Ground state of a quantum graph with one independent loop and three Dirichlet ends

The wires are AB, BD, DE, EH, CO of length 1; BC, CF, DF, FG, HI, EO, HO of length 2. On each, the Hamiltonian is −d²/dx². At an end marked O, ψ = 0. At the vertices A to I, ψ is continuous and its outgoing slopes add up to zero. Bound the lowest level λ₁.

Bounds are rounded outwards (lower ones down, upper ones up), and the tabulated energies are rounded up. Gaps come from the printed bounds.

The total length is 19, and cutting AB, FG or HI would isolate a part from O, so rearrangement onto an interval with one free end gives λ₁ ≥ π²/1444 ≥ 0.00683.

The torsion function w solves −w″ = 1. Its vertex values, named after the vertices, obey Σ(own − neighbour's)/ℓ = Σℓ/2, summed over a vertex's wires, of lengths ℓ:

2A − 2B = 1
−2A + 5B − C − 2D = 4
−B + 4C − F = 5
−2B + 5D − 2E − F = 4
−2D + 5E − 2H = 4
−C − D + 3F − G = 6
−F + G = 2
−2E + 4H − I = 5
−H + I = 2

So (A, B, C, D, E, F, G, H, I) = (2215, 2129, 1349, 2089, 1546, 2407, 2751, 1432, 1776)/172.

wire | ℓ | w, with x from the first end | maximum | ∫w | ∫w²
AB | 1 | 2215/172 − x²/2 | 12.88 at A | 12.71 | 161.6
BC | 2 | 2129/172 − 109x/86 − x²/2 | 12.38 at B | 20.89 | 221.6
BD | 1 | 2129/172 + 23x/86 − x²/2 | 12.41 at x = 23/86 | 12.34 | 152.4
CF | 2 | 1349/172 + 701x/172 − x²/2 | 13.99 at F | 22.50 | 259.6
DE | 1 | 2089/172 − 457x/172 − x²/2 | 12.15 at D | 10.65 | 114.3
DF | 2 | 2089/172 + 331x/172 − x²/2 | 14.00 at x = 331/172 | 26.81 | 359.9
EH | 1 | 773/86 − 7x/43 − x²/2 | 8.988 at E | 8.74 | 76.4
FG | 2 | 2407/172 + 2x − x²/2 | 15.994 at G | 30.66 | 470.6
HI | 2 | 358/43 + 2x − x²/2 | 444/43 at I | 19.32 | 187.3
CO | 1 | 1349/172 − 1263x/172 − x²/2 | 7.843 at C | 4.00 | 21.2
EO | 2 | 773/86 − 601x/172 − x²/2 | 8.988 at E | 9.66 | 60.1
HO | 2 | 358/43 − 136x/43 − x²/2 | 358/43 at H | 8.99 | 52.0

For a positive function, the least value of −w″/w is a lower bound (Barta), so λ₁ ≥ 1/max w ≥ 0.06252. As a trial state, w gives λ₁ ≤ ∫w/∫w² ≈ 187.27/2137.0, at most 0.08764.

Grounding one more vertex (ψ = 0 there) gives a lowest level of at most λ₂. The new torsion function peaks at 12.06 for A, 9.685 for B, 9.869 for C, 146/19 for D, 23/2 for E, 7.875 for F, 9.609 for G, 13.64 for H and 659/44 for I. With D grounded it has A = 125/38, B = 53/19, C = 64/19, E = 26/11, F = 108/19, G = 146/19, H = 43/11, I = 65/11 and peaks at G, so Barta gives λ₂ ≥ 0.130.

With more digits, the energy of w is 187.269/2136.96 ≈ 0.0876334, and its variance is 19/2136.96 − 0.0876334² ≈ 0.0012115. Temple's bound is 0.0876334 − 0.0012115/(0.13 − 0.0876334), so λ₁ ≥ 0.05903, no better than Barta's 0.06252. Each further step solves −v″ = w and replaces w by v. The table gives its energy and variance, and Temple's bound both with λ₂ ≥ 0.13 and with λ₂ ≥ 0.229, which an exact count of levels proves.

step | upper | variance | lower, with 0.13 | with 0.229 | smaller gap/upper | time so far
1 | 0.08764 | 0.0012115 | 0.05903 | 0.07906 | 9.8% | <1 ms
2 | 0.085691 | 3.743×10⁻⁵ | 0.08484 | 0.08542 | 0.32% | 2 ms
3 | 0.085480 | 4.83×10⁻⁶ | 0.085371 | 0.085446 | 0.040% | 3 ms
4 | 0.0854511 | 6.64×10⁻⁷ | 0.0854361 | 0.0854464 | 0.0055% | 5 ms